Spectral gap of a quantum graph with 13 vertices and 14 wires

The wires are AB, GM of length 1; EF, FH, FI of length 2; AJ, BD, CG, CK, DG, EL of length 3; AD, BC, BE of length 4. The Hamiltonian is −d²/dx², with ψ continuous and outgoing slopes that add up to zero at each vertex, so λ₁ = 0. Bound the gap λ₂. Then enclose the next levels.

Bounds are rounded outwards (lower ones down, upper ones up). Percentages and ratios come from the printed bounds.

Cutting AJ, BE, CK, EF, EL, FH, FI or GM disconnects the graph, so rearrangement compares it only with an interval of the same length 38 (Nicaise): λ₂ ≥ π²/1444 ≥ 0.00683.

From above, take ψ linear on each wire, with A = −3, B = −2, C = −5, D = −4, E = 8, F = 10, G = −5, H = 11, I = 11, J = −3, K = −6, L = 9, M = −5.

wire | ℓ | ∫ψ′² | ∫ψ | ∫ψ²
AB | 1 | 1 | −5/2 | 19/3
AD | 4 | 1/4 | −14 | 148/3
AJ | 3 | 0 | −9 | 27
BC | 4 | 9/4 | −14 | 52
BD | 3 | 4/3 | −9 | 28
BE | 4 | 25 | 12 | 208/3
CG | 3 | 0 | −15 | 75
CK | 3 | 1/3 | −33/2 | 91
DG | 3 | 1/3 | −27/2 | 61
EF | 2 | 2 | 18 | 488/3
EL | 3 | 1/3 | 51/2 | 217
FH | 2 | 1/2 | 21 | 662/3
FI | 2 | 1/2 | 21 | 662/3
GM | 1 | 0 | −5 | 25
all | 38 | 203/6 | −1 | 1305

With its mean removed, λ₂ ≤ (203/6)/(1305 − (−1)²/38) = 3857/148767 ≤ 0.02593.

On all such functions, ∫ψ′² − 0.024∫ψ² has the diagonal (1.519, 1.737, 0.8367, 0.8367, 1.011, 1.452, 1.611, 0.484, 0.484, 0.3093, 0.3093, 0.3093, 0.992) and the off-diagonals −1.004 for ℓ = 1, −0.508 for ℓ = 2, −0.3453 for ℓ = 3 and −0.266 for ℓ = 4. Of its pivots 1.52, 1.07, 0.771, 0.516, 0.902, 1.17, 1.11, 0.262, 0.073, 0.011, −1.13, 0.512, 0.058, one is negative, so these functions' gap exceeds 0.024. The rest of a general ψ vanishes at the vertices, adds its energy without a cross term, and costs at least π²/16. By Cauchy–Schwarz, 1/λ₂ ≤ 1/0.024 + 16/π², so λ₂ ≥ 0.02310. Dividing the wires into equal elements, the same two arguments give:

length | nodes | lower | upper | width/upper | time
1 | 37 | 0.024993 | 0.025058 | 0.26% | 2 ms
1/2 | 75 | 0.025002 | 0.025019 | 0.068% | 4 ms
1/4 | 151 | 0.0250044 | 0.0250084 | 0.016% | 10 ms
1/8 | 303 | 0.0250049 | 0.0250060 | 0.0044% | 70 ms

On a wire of length ℓ, a solution of energy k² is fixed by its end values, which allows an exact count. The number of levels below k² is Σ⌊kℓ/π⌋ plus the number of negative Gaussian pivots of the vertex matrix with diagonal Σ cot kℓ and off-diagonals −1/sin kℓ.

Here every kℓ is below π, so only the pivots count.

k | pivots, A to M | count
0.15812 | 9.58, 6.74, 4.83, 3.19, 5.65, 7.34, 6.93, 1.64, 0.416, −0.098, 7.58, 2.46, 0.00094 | 1
0.15814 | 9.58, 6.74, 4.83, 3.19, 5.65, 7.34, 6.93, 1.64, 0.415, −0.098, 7.53, 2.46, −0.00094 | 2

The count alone gives 0.0250019 ≤ λ₂ ≤ 0.0250083, and its lower bound is 3.7 times the first one. The elements' best lower and upper bounds are sharper, so in all 0.0250049 ≤ λ₂ ≤ 0.0250060.

The same count encloses the next levels, here beside Friedlander's lower bound (nπ/76)² and the levels ((n − 1)π/38)² of an interval, which are no bound in general.

n | Friedlander | interval | lower | upper
3 | 0.0153 | 0.0273 | 0.08432 | 0.08433
4 | 0.0273 | 0.0615 | 0.1567 | 0.1568
5 | 0.0427 | 0.109 | 0.1666 | 0.1667
6 | 0.0615 | 0.171 | 0.2698 | 0.2699
7 | 0.0837 | 0.246 | 0.3385 | 0.3386
8 | 0.109 | 0.335 | 0.4633 | 0.4635
9 | 0.138 | 0.437 | 0.6168 | 0.6169
10 | 0.170 | 0.554 | 0.6265 | 0.6266
11 | 0.206 | 0.683 | 0.7576 | 0.7577
12 | 0.246 | 0.827 | 0.9247 | 0.9248